The monomer–dimer gas on the maple-leaf lattice

The infinite maple-leaf lattice has sites A to F in each cell (r₁,r₂). The bonds are A–B, A–C, A–D, A–E(0,−1), A–F(0,−1), B–C, B–D(−1,0), B–E(−1,0), B–F(0,−1), C–D, C–E(−1,0), C–F, D–E, D–F, E–F and their translates, where a bare letter means cell 0. Dimers cover bonds, no two sharing a site, with activity z = 1. Bound the pressure p = lim (ln Z)/N per site.

Bounds are rounded outwards (lower ones down, upper ones up). Gaps and percentages come from the printed numbers.

By Heilmann–Lieb the matching polynomial's roots are real, with squares x ≤ 4(5 − 1) = 16. So p is the mean of g(x) = ½ ln(1 + x), whose derivatives alternate in sign. By Godsil, ⟨xᵏ⟩ counts closed walks of length 2k on the tree of self-avoiding paths.

From any site, the paths of 1, 2, … steps number 5, 20, 72, 252, 874, and the closed walks of 2, 4, … steps 5, 5² + 5×4 = 45, 5³ + 2×5×20 + 5×4² + 72 = 477, then 5457 and 65245.
With eight rings of 3 bonds per cell, the mean first departs from that on the tree of all non-reversing paths at k = 3: 485 − 6×8/6 = 477.

For k = 0, 1, …, the moments mₖ = ⟨xᵏ⟩ begin 1, 5, 45, 477, 5457, 65245, 802899, 10083869. The means of (16 − x)xᵏ begin 11, 35, 243, 2175, 22067, 241021.

A Gauss, Radau or Lobatto rule replaces the spectrum by a few weighted nodes with the same moments up to order K, fixing none, one or both ends of x's range as nodes. The others are the roots of a polynomial that is orthogonal under the weight which vanishes at those ends. The rule integrates a Hermite interpolant of g, whose remainder has one sign, so rules with a node at 0 give lower bounds and the others upper bounds.
K = 1: Lobatto gives (11/16) g(0) + (5/16) g(16), so p ≥ 0.442.
   Gauss gives g(5), so p ≤ 0.896.
K = 2: Radau gives (4/9) g(0) + (5/9) g(9), so p ≥ 0.639.
   Radau gives (121/141) g(35/11) + (20/141) g(16) ≈ 0.614 + 0.201, so p ≤ 0.815.
K = 3: Lobatto gives (181/486) g(0) + 0.5566 g(243/35) + (45/634) g(16) ≈ 0 + 0.5767 + 0.1005, so p ≥ 0.677.
   Gauss, from the roots of 5x² − 63x + 90, gives 0.6396 g((63 − 3√241)/10) + 0.3604 g((63 + 3√241)/10) ≈ 0.311 + 0.447, so p ≤ 0.758.
K = 4: Radau, from the roots of 30x² − 485x + 1503, gives (428/1503) g(0) + 0.4577 g(4.179) + 0.2575 g(11.99) ≈ 0 + 0.376 + 0.330, so p ≥ 0.706.
   Radau, from the roots of 362x² − 3855x + 4269, gives 0.5694 g(1.255) + 0.39414 g(9.394) + 0.036414 g(16) ≈ 0.232 + 0.461 + 0.052, so p ≤ 0.745.
K = 5: Lobatto, from the roots of 4269x² − 60955x + 157914, gives 0.2537 g(0) + 0.4299 g(3.401) + 0.29759 g(10.878) + 0.01881 g(16) ≈ 0 + 0.3185 + 0.3682 + 0.0266, so p ≥ 0.713.
   Gauss, from the roots of 321x³ − 6341x² + 30591x − 20727, gives 0.4631 g(0.8070) + 0.3421 g(6.353) + 0.1948 g(12.59) ≈ 0.1370 + 0.3413 + 0.2541, so p ≤ 0.733.
K = 6: Radau, from the roots of 41454x³ − 967524x² + 6353639x − 10123857, gives 0.2095 g(0) + 0.36947 g(2.3492) + 0.26822 g(8.0070) + 0.15284 g(12.984) ≈ 0 + 0.22329 + 0.29477 + 0.20159, so p ≥ 0.7196.
   Radau, from the roots of 320498x³ − 5733196x² + 24176153x − 13643807, gives 0.42350 g(0.66546) + 0.333236 g(5.42000) + 0.23355 g(11.803) + 0.009717 g(16) ≈ 0.10801 + 0.30981 + 0.29774 + 0.01377, so p ≤ 0.7294.

Gaps are relative to the last row's midpoint, p ≈ 0.724, and some odd K are skipped.
K | p ≥ | p ≤ | gap/p
6 | 0.7196 | 0.7294 | 1.4%
7 | 0.7212 | 0.7264 | 0.72%
8 | 0.7228 | 0.7256 | 0.39%
10 | 0.72370 | 0.72447 | 0.11%
12 | 0.72394 | 0.72418 | 0.033%
These rules and 12 exact moments took 0.7 s. The Mayer series begins 5/2 − 45/4 + 159/2 − 5457/8 ≈ −611.4, with growing terms. At K = 8, knowing only x ≤ 32 gives p ≤ 0.7260, and having no ceiling p ≤ 0.7264, which multiply the gap by 1.1 and 1.3.

The covered share of the sites is ρ = ⟨zx/(1 + zx)⟩. Its derivatives in x alternate too, and the rules without the top node are Padé approximants. These are the first few.
ρ ≤ 5z/(1 + 5z) ≤ 0.8334
ρ ≥ 5z/(1 + 9z) = 0.5000
ρ ≤ (25z + 90z²)/(5 + 63z + 90z²) ≤ 0.7279
ρ ≥ (150z + 1075z²)/(30 + 485z + 1503z²) ≥ 0.6070
ρ ≤ (1605z + 17260z² + 20727z³)/(321 + 6341z + 30591z² + 20727z³) ≤ 0.6829
K = 12 gives 0.6554 ≤ ρ ≤ 0.6571. The Bethe approximation, which ignores rings, gives p ≈ 0.7278, and that lies 0.50% of p above the upper bound. As z → ∞, the upper rule for ½⟨ln x⟩ puts the entropy of close-packed dimers at most 0.4273 per site, where the Brègman–Kahn–Lovász bound ln(5!)/10 is 0.4788.